Ground state of 8 particles with the Coulomb repulsion 1/r on a cone

8 identical classical particles lie on the cone z = 2ρ, ρ ≤ 1 (ρ is the distance from the z axis). Each of the 28 pairs adds v = 1/r, with r the straight-line distance. Enclose the lowest energy E₀ over all configurations.

Bounds, including the cost of any other n, are rounded outwards (lower ones down, upper ones up). Gaps come from the printed bounds.

The tangent in r² at r = 1.89 gives v ≥ 0.79365 − 0.074061r² (rounded outwards). All points lie in a ball of squared radius 1.5625, so Σ_pairs r² ≤ 100, and E₀ ≥ 14.81. A regular 8-gon at ρ = 1 has the distances 0.765, 1.414, 1.848, 2. Unrounded, they give v = 1.3066, 0.70711, 0.54120, 0.50000, so E₀ ≤ 22.44.

The best of 600 numerical descents (point group Cs), with its particles grouped by place on the meridian, and with distances and energies from the unrounded positions:
particles | ρ | z | azimuths φ (°) | nearest r | Σv within
1 | 0 | 0 | – | 0.821 | 0
1 | 0.367 | 0.734 | 151 | 0.821 | 0
6 | 1 | 2 | 0 59 120 182 242 301 | 0.98 to 1.01 | 10.9681
Pairs between rows add 1.2186 (1 with 2), 2.6833 (1 with 3), 3.6693 (2 with 3). The total, verified and rounded up, gives E₀ ≤ 18.5393.

Let K(x, x′) = Σ_m K_m(s, s′) cos m(φ − φ′), s being the place on the meridian. If each K_m is a positive semidefinite form in a few functions of s, then Σ_ij K, with i = j included, is a sum of squares. Subtracting it and sharing the one-body terms among the pairs gives E₀ ≥ 28 min [v − 2K(x, x′) + W(x) + W(x′)] with W = −K(x, x)/7. With functions adapted to the trial configuration above, a semidefinite program picks K at sampled positions, and the minimum is then bounded rigorously on small cells that cover all positions. Its dual, the relaxed optimum, is a pair distribution that no configuration need have. The table gives its (uncertified) particle count and mean z in zones cut midway between the rows above. Gaps are relative to 8a|v′(a)| = 8.15, with a = 0.981 the median nearest distance.
functions for m = 0, 1, … | relaxed optimum | lower bound | gap | seconds
4 1 | 1.12 at ≈0, 0.12 at 1.13, 6.76 at 2 | 16.85 | 21% | 4.1
4 2 1 1 | 1.41 at ≈0, 1 at 0.98, 5.59 at 2 | 18.215 | 4.0% | 4.7
6 4 3 1 1 | 1 at ≈0, 1.1 at 0.77, 5.9 at 2 | 18.5208 | 0.23% | 6.1
8 6 4 3 2 2 1 1 | 1 at ≈0, 1.08 at 0.75, 5.92 at 2 | 18.5329 | 0.079% | 5.1
11 8 7 6 5 4 3 2 1 1 1 | 1 at ≈0, 1.06 at 0.75, 5.94 at 2 | 18.5340 | 0.065% | 6.0

A harmonic costs nothing on a thin ring where its own sum vanishes. On the trial's largest row, the unrounded angles give Σ_ij cos m(φ − φ′) = 0.01, 0.0004, 0.0001, 0.003, 0.21, 35.38, 0.43, 0.002, 0.001, 0.03 for m = 1 to 10. Of the best kernel's gap of 0.0053 (with shares from unrounded values), 47% is the trial's Σ_ij K, led by m = 0 (17%), m = 1 (16%) and m = 7 (12%). Passing from sampled positions to whole cells loses 30%, and the rest is pairs above the minimum.

The number n of particles with z < 1.375 is 2 in the trial and 2.06 in the best kernel's relaxed optimum. Once n is fixed, pairs with two, one or no particles there can have separate minima. For n = 2 a new kernel gives 1 × 0.3605301 + 12 × 0.674713 + 15 × 0.6720087 ≥ 18.5372. One more kernel is made for n = 0 to 1 together and one for n = 3 to 8 together (22 s in all), and each n takes the best bound from any kernel, the earlier ones included:
n | E, at least
0 | 21.2803
1 | 19.1887
2 | 18.5372
3 | 18.8257
4 | 19.4304
5 to 8 | 20.0648
Every ground state thus has n = 2, and any other n costs at least 0.28 more. In all, 18.5372 ≤ E₀ ≤ 18.5393, a gap of 0.026% against the tangent's 46%.